Lowest energy at 10 flux quanta per cell in a hexagonal lattice with plane group p3

A spinless charge in the infinite plane has H = (−i∇ − A)² + V, with

V = −0.1 C₁ − 0.1 C₂ − 0.05 C₃
C₁ = cos x + cos y + cos(x − y)
C₂ = sin(2x − y) − sin(x − 2y) − sin(x + y)
C₃ = sin 2x − sin 2y − sin(2x − 2y)

The coordinates are the phases bᵢ·r of the cell's reciprocal basis, so ∇² = ∂x² + ∂x∂y + ∂y², with energies in units of ħ²b₁²/2m. Reciprocal vectors G = (h, j) have integer entries, and |G|² = h² + hj + j². Lengths are in units of 1/b₁. The field B = curl A is uniform, and B times the cell's area is 2π × 10. Bound the bottom E₀ of the spectrum.

Bounds are rounded outwards (lower ones down, upper ones up) unless marked ≈, and the factors exp(−X/2) and √(1 − exp(−X)) below are rounded up. Percentages come from the printed numbers.

The cell's area is 4π²/√0.75, so B ≈ 1.3783222, and without V the Landau levels are (2n + 1)B. Term by term V ≥ −(0.1×3 + 0.1×3 + 0.05×3) = −0.75, and subdividing the cell proves V ≥ v = −0.334. Hence E₀ ≥ B + v ≥ 1.044. By the diamagnetic inequality, E₀ is also at least its value with no field, which plane waves put above −0.023. To mix the two, let K = (−i∇ − A)² ≥ B and write H = 0.9K + (0.1K + V). The bracket is at least the bottom of −0.1∇² + V, which plane waves put above −0.159. So E₀ ≥ 0.9B − 0.159 ≥ 1.081, better than either.

Let P project on the lowest Landau level. It turns a wave exp(iG·r) into exp(−X/2) times a unitary, with X = |G|²/2B. These are the waves of V and V²:

wave | G² | sum of coefficients' sizes ≤ | X | exp(−X/2) ≤
C₁ | 1 | 3 | 0.363 | 0.835
C₂ | 3 | 3 | 1.088 | 0.581
C₃ | 4 | 3 | 1.451 | 0.485
C₄ = sin x − sin y − sin(x − y) | 1 | 3 | 0.363 | 0.835
C₆ = cos 2x + cos 2y + cos(2x − 2y) | 4 | 3 | 1.45 | 0.485
C₇ = cos(3x − y) + cos(2x − 3y) + cos(x + 2y) | 7 | 3 | 2.54 | 0.281
C₈ = sin(3x − y) − sin(2x − 3y) − sin(x + 2y) | 7 | 3 | 2.54 | 0.281
C₉ = cos(3x − 2y) + cos(2x + y) + cos(x − 3y) | 7 | 3 | 2.54 | 0.281
C₁₀ = sin(3x − 2y) − sin(2x + y) − sin(x − 3y) | 7 | 3 | 2.54 | 0.281
C₁₁ = cos 3x + cos 3y + cos(3x − 3y) | 9 | 3 | 3.26 | 0.196
C₁₂ = sin 3x − sin 3y − sin(3x − 3y) | 9 | 3 | 3.26 | 0.196
C₁₃ = cos(4x − 2y) + cos(2x − 4y) + cos(2x + 2y) | 12 | 3 | 4.35 | 0.114
C₁₄ = cos(4x − y) + cos(3x − 4y) + cos(x + 3y) | 13 | 3 | 4.72 | 0.095
C₁₅ = cos(4x − 3y) + cos(3x + y) + cos(x − 4y) | 13 | 3 | 4.72 | 0.095
C₁₆ = cos 4x + cos 4y + cos(4x − 4y) | 16 | 3 | 5.804 | 0.055

So ‖PVP‖ ≤ 0.3×0.835 + 0.3×0.581 + 0.15×0.485 = 0.49755. Each wave leaks out of the level with amplitude √(1 − exp(−X)), so the squared coupling to higher levels is at most (0.3×0.552 + 0.3×0.815 + 0.15×0.876)² ≤ 0.294. It's also at most ‖PV²P‖, and
V² = 0.03375 + 0.01 C₁ + 0.005 C₄ + 0.0025 C₆ − 0.005 C₇ + 0.015 C₈ + 0.005 C₉ + 0.005 C₁₀ + 0.01 C₁₁ + 0.005 C₁₂ − 0.0025 C₁₃ − 0.005 C₁₄ + 0.005 C₁₅ − 0.00125 C₁₆
makes that at most 0.03375 + 0.03×0.835 + 0.015×0.835 + 0.0075×0.485 + 0.015×0.281 + 0.045×0.281 + 0.015×0.281 + 0.015×0.281 + 0.03×0.196 + 0.015×0.196 + 0.0075×0.114 + 0.015×0.095 + 0.015×0.095 + 0.00375×0.055 ≤ 0.113. The two blocks of H are at least B − 0.49755 ≥ 0.8807 and 3B + v ≥ 3.8009. The 2×2 matrix with that diagonal and squared coupling 0.113 gives E₀ ≥ 0.842, which is no improvement. From above, the level's Gaussian state damps each wave by exp(−X). Centred at (0, 0)π, where C₁ ≈ 3.00, C₂ ≈ 0 and C₃ ≈ 0, it gives E₀ ≤ 1.170.

The unitaries for (1, 0) and (0, 1) commute up to exp(±2πi × 1/10), so they reduce to 10×10 clock and shift matrices, times phases exp(iθ₁) and exp(iθ₂). Now let P keep N levels. At each θ, Ritz's method gives an upper bound. Any E < (2N + 1)B + v is a lower one if no eigenvalue falls below it on subtracting [PV²P − (PVP)²]/[(2N + 1)B + v − E] (Schur). The best state's energy is stationary in θ, so a grid of half-spacing δ misses it by at most ½Σ|V(G)|(|h| + |j|)²δ² ≈ 2.00δ², an allowance that the lower bounds include.

N | (2N + 1)B + v | E₀ ≥ | E₀ ≤ | width/(B − E₀) | allowance for θ | time
1 | 3.80 | 1.1502 | 1.1541 | 1.7% | 6.8×10⁻⁵ | 2.2 s
2 | 6.56 | 1.15136 | 1.15231 | 0.42% | 6.8×10⁻⁵ | 3.3 s
4 | 12.07 | 1.15165 | 1.15183 | 0.079% | 6.8×10⁻⁵ | 7.8 s
8 | 23.10 | 1.151661 | 1.151729 | 0.030% | 6.8×10⁻⁵ | 24 s

So 1.151661 ≤ E₀ ≤ 1.151729, and the lattice lowers the energy by between 0.226593 and 0.226662. The lowest level's upper bound alone finds 99% of the proved 0.226593. At other fields:

flux quanta | B | E₀ | B − E₀
0 | 0 | [−0.023, −0.022] | [0.022, 0.023]
5 | 0.6892 | [0.520, 0.521] | [0.168, 0.170]
10 | 1.3783222 | [1.151661, 1.151729] | [0.226593, 0.226662]
20 | 2.7566 | [2.493, 2.494] | [0.262, 0.264]